Stability against breakup of charges (+4, −1, −1, −1, −1) of masses (2, 1.5, 1, 1, 1) in a plane

Five point charges move in a continuous plane, with H = Σ pᵢ²/2mᵢ + Σᵢ<ⱼ qᵢqⱼ/rᵢⱼ and ħ = 1. Particles 1 to 5 have charges +4, −1, −1, −1, −1 and masses 2, 1.5, 1, 1, 1. E is the bottom of the spectrum, at zero total momentum. No exclusion principle is imposed, as if identical particles were bosons or all had different internal states. Labels such as 12 name groups of particles. Is there a bound state, and by how much?

All bounds are rounded outwards (lower ones down, upper ones up). Percentages come from the printed numbers and, except the first trial function's, are rounded down.

By the HVZ theorem the continuum starts at the lowest breakup into two fragments. A trial energy proves binding only against lower bounds on those. A fragment with no attraction counts as 0, and a pair with attraction −g/r and ν = 1/mᵢ + 1/mⱼ has −2g²/ν. Triples are bounded below by a verified local energy (Barta) or by their pairs, and quadruples by a splitting into triples. Upper bounds come from Gaussians or from their own breakups. Rounded outwards:
12: g = 4, ν = 7/6, energy [−27.429, −27.428]
13, 14, 15: g = 4, ν = 1.5, energy [−21.334, −21.333]
123, 124, 125: [−42.943, −42.774], at least 55% below its pair 12
134, 135, 145: [−37.237, −37.153], at least 74% below its pair 13
1234, 1235, 1245: [−53.825, −52.963]
1345: [−48.598, −47.875]

The breakups, up to symmetry, are:
fragments | their charges | energy
1234 + 5 | +1, −1 | [−53.825, −52.963]
1345 + 2 | +1, −1 | [−48.598, −47.875]
123 + 45 | +2, −2 | [−42.943, −42.774]
134 + 25 | +2, −2 | [−37.237, −37.153]
345 + 12 | −3, +3 | [−27.429, −27.428]
234 + 15 | −3, +3 | [−21.334, −21.333]
2345 + 1 | −4, +4 | 0
The lowest is 1234 + 5. If the lowest breakup has oppositely charged fragments, their 1/r tail binds them. Here every breakup is of that type. So the system is bound whatever a trial function gives.

A first trial function is exp(−Σ aᵢⱼrᵢⱼ²), with a₁₂ = 15, a₁₃ = a₁₄ = a₁₅ = 4.8 and the rest zero. Its kinetic energy is Σaν ≈ (15 × 7/6 + 3 × 4.8 × 1.5) ≈ 39.1. Each ⟨1/r⟩ is √(2π/Ω), where Ω is the pair's resistance in a network of conductances aᵢⱼ: Ω₁₂ = 0.06667, Ω₁₃ = Ω₁₄ = Ω₁₅ = 0.2083, Ω₂₃ = Ω₂₄ = Ω₂₅ = 0.2750, Ω₃₄ = Ω₃₅ = Ω₄₅ = 0.4167. The potential energy is −4 × 9.708 − 12 × 5.492 + 3 × 4.780 + 3 × 3.883 ≈ −78.7. The total, about −39.6, is 26% short of −53.825.

Sums of such Gaussians, symmetrized and with every aᵢⱼ locally optimized as a random search adds terms, under a growing cap on their widths, give in ball arithmetic the upper bounds U. Margins are relative, and rounded down.
Gaussians | U | margin below −53.825 | below −52.963 (no proof) | seconds
1 | −46.9 | −12.9% | −11.5% | 0.03
4 | −56.5 | 4.96% | 6.67% | 0.2
12 | −58.3 | 8.31% | 10.0% | 0.9
35 | −58.722 | 9.09% | 10.8% | 2.7
100 | −58.766 | 9.17% | 10.9% | 8.4
300 | −58.771 | 9.18% | 10.9% | 49

U first passes −53.825 with four Gaussians. The system is bound, by at least 4.94. A separate splitting of H into triples gives E ≥ −61.36, so the binding energy is at most 8.40.

In the last trial state (⟨1/r⟩ is rounded so as to raise the energy, and ⟨r⟩ is uncertified):
pairs | qᵢqⱼ | ⟨1/r⟩ | ⟨r⟩ | ⟨r⟩ of the pair alone
12 | −4 | 12.214 | 0.172 | 0.146
13, 14, 15 | −4 | 8.2435 | 0.265 | 0.188
23, 24, 25 | +1 | 5.5688 | 0.317 | –
34, 35, 45 | +1 | 4.5111 | 0.386 | –